A moment bootstrap for the Hubbard model on the dimerized chain at n = 1

Spin-½ electrons move on an infinite one-dimensional lattice with sites A and B in each cell. Each cell's bonds, with the far end's cell offset in brackets, are of two types:
  α (strong): A–B, with t = 1
  β (weak): B–A(1), with t = 0.7
Each site has two bonds.

  H = −Σ_bonds t T_ij + Σ_sites (U/2) q_i²,

with T_ij = Σ_σ (c†_iσ c_jσ + h.c.) and q_i = n_i − 1. Here U = 6. There is n = 1 electron per site, and e is the ground-state energy per site. Which families of operators raise the lower bound on e most?

Bounds on e are rounded outwards (lower ones down, upper ones up). Gaps and percentages come from the rounded bounds.

For any operators O_a, the matrix ⟨O_a† O_b⟩ is positive semidefinite. The expectation values (moments) of a ground state averaged over the symmetries of H, particle–hole included, obey this. So the least energy of all symmetric moments that do, and that have the given density, is a lower bound, which a sum of squares certifies. Sites are named by position, so B1 is site B of cell 1. The equation of motion
  [c↑(A1), H] = −0.7 c↑(B0) + 6(n↓(A1) − ½) c↑(A1) − c↑(B1)
suggests which O to try.

Positive density matrices on single bonds, kept throughout, give e ≥ −0.76716. At that optimum the amplitudes g = ⟨c†_i↑ c_j↑⟩ around a site have Σg² = 2 × 0.375² ≈ 0.281, above Pauli's limit ⟨n↑⟩(1 − ⟨n↑⟩) = 0.500 × 0.500 ≈ 0.250. Operators are taken from windows: those of radius 0 to 8, counted in bonds, around the site A0 hold 1, 3, 5, 7, …, 15 and 17 sites. Taking as O every c_i and c†_i in the largest window gives −0.74051. That optimum has Σg² = 2 × 0.320² ≈ 0.205. The site is empty, spin up, spin down or doubly occupied with probabilities 0.0579, 0.4421, 0.4421 and 0.0579, for which Cauchy–Schwarz allows 0.4421(√0.0579 + √0.0579)² ≈ 0.102, so no state has these moments. Adding b_iσ = (2n_i,−σ − 1)c_iσ gives −0.41638. With windows of radius 0, 1, 2, 3, 5 and 8 this bound is −0.76716, −0.43391, −0.41810, −0.41659, −0.41639 and −0.41638.

Upper bounds come from trial states. Uncorrelated sites, filled at random so as to minimize just the on-site terms, have energy 0. A Hartree–Fock state (local spins up to 0.46, hardly any net spin) gives e ≤ −0.24380. Matrix-product states of bond dimension 16 and 40 give e ≤ −0.35063 and −0.35065. A gap is the distance from a lower bound to −0.35065, relative to the energy 0.35065 gained over the uncorrelated sites.

Each round now tries every remaining family and keeps the best. One-site operators fill the window of radius 7, and the others that of radius 6, which has 12 bonds. Here a pair i, j is a bond; a triple i, j, k is any three connected sites; l is two bonds from i; S is the spin. Adjoints and all spin components are included. The 4-site ρ is the density matrix of the sites A0 B0 A1 B1. A ground state also has ⟨[H, O]⟩ = 0, which is tried for number-conserving O of low degree whose equation needs no new moments. Each entry is the rise of the rounded lower bound, in percent of the distance 0.06573 from −0.41638 to the upper bound, and 0 stands for anything under 0.05.
family | new moments at first | round 1 | round 2 | round 3 | round 4
{n_i, n_i², S_i, c†_i c_j} | 144 | 0 | 0 | 0 | 0
{c_i c_i, c_i c_j} | 51 | 0 | 0 | 0 | 0
q_i c_j | 84 | 22.1 | 0.6 | 1.0 | 0.5
S_i c_j | 114 | 77.1 | kept | kept | kept
c†_i c_j c_j | 83 | 7.2 | 0.3 | 1.6 | 0.7
S_i S_j | 47 | 0 | 0 | 0 | 0
S_i b_j | 114 | 63.3 | 12.8 | kept | kept
q_i b_j | 84 | 16.6 | 0.3 | 1.1 | 0.3
c†_i c_j c_k | 390 | 16.8 | 8.2 | 3.1 | 2.1
S_i c_l | 111 | 25.1 | 4.3 | 3.6 | kept
4-site ρ | 264 | 70.2 | 4.5 | 1.1 | 1.4
⟨[H, O]⟩ = 0 | 0 | 0 | 1.7 | 0.1 | 0.1
Once S_i c_j is in, the gain from ⟨[H, O]⟩ = 0 grows from 0% to 1.7%. Once S_i b_j is in, the gain from c†_i c_j c_j grows from 0.3% to 1.6%. Most of what 4-site ρ offered in round 1 is also supplied by S_i c_j. Most of what S_i b_j offered in round 1 is also supplied by S_i c_j.

In the ladder each row adds to those above it. The last columns are some uncertified means at one optimum. Sums and limits use their unrounded values.
added | moments | largest matrix | seconds for this solve alone | lower bound | gap | q_i² | T_ij on α | T_ij on β | S_i·S_j on α | S_i·S_j on β | Σg² | its Cauchy–Schwarz limit
bonds only | 13 | 4 | <0.1 | −0.76716 | 119% | 0.169 | 1.500 | 1.500 | −0.623 | −0.623 | 0.281 | 0.141
c_i | 27 | 17 | <0.1 | −0.74051 | 111% | 0.116 | 1.280 | 1.280 | −0.663 | −0.663 | 0.205 | 0.102
b_i | 57 | 34 | <0.1 | −0.41638 | 19% | 0.101 | 0.991 | 0.641 | −0.593 | −0.461 | 0.087 | 0.091
S_i c_j | 171 | 58 | <0.1 | −0.36568 | 4.3% | 0.102 | 1.023 | 0.458 | −0.577 | −0.215 | 0.078 | 0.092
S_i b_j | 363 | 82 | 0.3 | −0.35724 | 1.9% | 0.101 | 1.048 | 0.391 | −0.612 | −0.164 | 0.078 | 0.091
S_i c_l | 617 | 104 | 0.7 | −0.35485 | 1.2% | 0.100 | 1.044 | 0.380 | −0.611 | −0.161 | 0.077 | 0.090
c†_i c_j c_k | 1511 | 170 | 5 | −0.35349 | 0.81% | 0.099 | 1.049 | 0.364 | −0.617 | −0.147 | 0.077 | 0.090
A spin with two neighbours has Σ_j S_i·S_j ≥ −1. In the row 'b_i', a site holds a spin with probability 0.899, which allows −0.899, yet the sum is −1.054. The later rows respect this to 0.01.

From the bound −0.35349 after round 4, leaving out c_i costs 0.03852; b_i costs 0.03466; S_i b_j costs 0.00455; S_i c_j costs 0.00367; S_i c_l costs 0.00172; c†_i c_j c_k costs 0.00136.

Result: −0.35349 ≤ e ≤ −0.35065, a gap of 0.81%. The best mean-field energy found, −0.24380, is too high by 0.10685 to 0.10969.